Ground-state energy in 24 dimensions of matter with the exponential repulsion exp(−16r)

Identical classical particles lie in 24 dimensions at mean density 1, with the pair energy v(r) = exp(−16r). Bound e₀, the infimum of the energy per particle e over all periodic configurations, with any cell and any number of particles in it.

Bounds are rounded outwards (lower ones down, upper ones up). Gaps come from the printed bounds, and shares of the slack are rounded so that they add up.

The potential is a mixture of Gaussians, v = ∫ exp(−τr²) dμ with dμ = 8 exp(−64/τ) dτ/√(πτ³). Each is positive and has a positive transform, so it contributes at least the larger of 0 and [(π/τ)¹² − 1]/2. So split v at τ = π into the narrow part s and the wide part w, with ŵ(k) = ∫₀^π (π/τ)¹² exp(−π²k²/τ) dμ. Poisson summation gives
e = b + ½ Σ n s(r) + ½ Σ m ŵ(k),
where n is the mean number of partners at distance r, m ≥ 0 is the Bragg intensity at |k| > 0 (1 for each reciprocal vector of a lattice), and transforms use exp(−2πik·x). Both sums are nonnegative, as in Onsager's argument, so e₀ ≥ b = [ŵ(0) − w(0)]/2 ≈ (0.00000000036905 − 0.00000000017357)/2, which rounds down to 0.00000000009774.

Crystals, with both sums taken over all shells and their tails bounded:
crystal | first two r (n) | ½ Σ n s | first two k (m) | ½ Σ m ŵ | e, at most
Leech | 2 (196560), 2.449 (1.68×10⁷) | 0.0000000011676 | 2 (196560), 2.449 (1.68×10⁷) | 0.0000000000639 | 0.0000000013293
D₂₄⁺ | 1.414 (1104), 2 (170064) | 0.0000000829922 | 1.414 (1104), 2 (170064) | 0.0000000002927 | 0.0000000833827
D₂₄ | 1.374 (1104), 1.943 (170064) | 0.0000001587919 | 1.029 (48), 1.456 (1104) | 0.0000000005008 | 0.0000001593905
D₂₄* | 1.029 (48), 1.456 (1104) | 0.0000017356576 | 1.374 (1104), 1.943 (170064) | 0.0000000004574 | 0.0000017362128
ℤ²⁴ | 1 (48), 1.414 (1104) | 0.0000027910301 | 1 (48), 1.414 (1104) | 0.0000000007241 | 0.0000027918520

The sums can't both be small. For any radial Schwartz function g, Σ n g(r) − Σ m ĝ(k) = ĝ(0) − g(0), so g ≤ s and ĝ ≥ −ŵ give Cohn and Kumar's bound e₀ ≥ b + [ĝ(0) − g(0)]/2. One shell, the same in r and k, satisfies this identity for every cubic in x = πr² times e⁻ˣ if x² − 21x + 91 = 0 and n = m = eˣ/((1/6)x − 1). The larger root is x = 14.89, so r = 2.1769 and n = 1972000. A cubic can thus gain at most (1972000/2)(5.986×10⁻¹⁶ + 5.121×10⁻¹⁷), which rounds up to 6.41×10⁻¹⁰. With x = πr² and y = πk², the transform takes x, x², x³ times e⁻ˣ to 12 − y, 156 − 26y + y², 2184 − 546y + 42y² − y³ times e⁻ʸ. So
g = (5.29×10⁻¹⁰ + (3×10⁻¹¹)x + (4.17×10⁻¹¹)x² − (2.57×10⁻¹²)x³) e⁻ˣ has
ĝ = (1.78132×10⁻⁹ + (2.8902×10⁻¹⁰)y − (6.624×10⁻¹¹)y² + (2.57×10⁻¹²)y³) e⁻ʸ.
Interval arithmetic proves both inequalities for this pair, which gains 6.2616×10⁻¹⁰: e₀ ≥ 0.00000000072.

Optimized polynomials, verified in the same way. Gaps are relative to the upper bound. The shells (uncertified) are the first with a weight over 0.001 in the relaxed optimum, the cheapest n, m ≥ 0 that obey Poisson's formula to that degree. No configuration need have them.
degree | r (n) | k (m) | lower bound | gap | seconds
3 | 2.177 (1.97×10⁶) | 2.177 (1.97×10⁶) | 0.000000000738 | 44% | 0.08
7 | 2.073 (5.25×10⁵), 2.66 (1.70×10⁸) | 2.073 (5.25×10⁵), 2.66 (1.70×10⁸) | 0.000000001059 | 20% | 0.1
11 | 2.032 (3.07×10⁵), 2.543 (4.85×10⁷) | 2.033 (3.07×10⁵), 2.543 (4.85×10⁷) | 0.000000001205 | 9.4% | 0.1
19 | 2.007 (216714), 2.471 (2.15×10⁷) | 2.007 (216714), 2.471 (2.15×10⁷) | 0.0000000013006 | 2.2% | 0.2
Degree 31 gave no better verified bound. So 0.0000000013006 ≤ e₀ ≤ 0.0000000013293. Cohn, Kumar, Miller, Radchenko and Viazovska proved the Leech lattice optimal for every Gaussian, so it is the true ground state here.

On the Leech crystal, the slack n (s − g)/2 or m (ŵ + ĝ)/2 of the last g is shared as 2.7% at r = 2, 5.2% at r = 2.449, 10.3% at r = 2.828, 1.2% at k = 2, 3.8% at k = 2.449, 8.7% at k = 2.828 and 68.1% farther out.

With the g of degree 19, Σ n (s − g) is at most twice the gap of 2.87×10⁻¹¹ in any configuration at least as good as the best crystal here. For r ≤ 1.6, s − g ≥ 5.7×10⁻¹², so a particle averages at most 11 partners there, where an ideal gas has 153. For r ≤ 1.8, s − g ≥ 1.1×10⁻¹³, so a particle averages at most 522 partners there, where an ideal gas has 2600.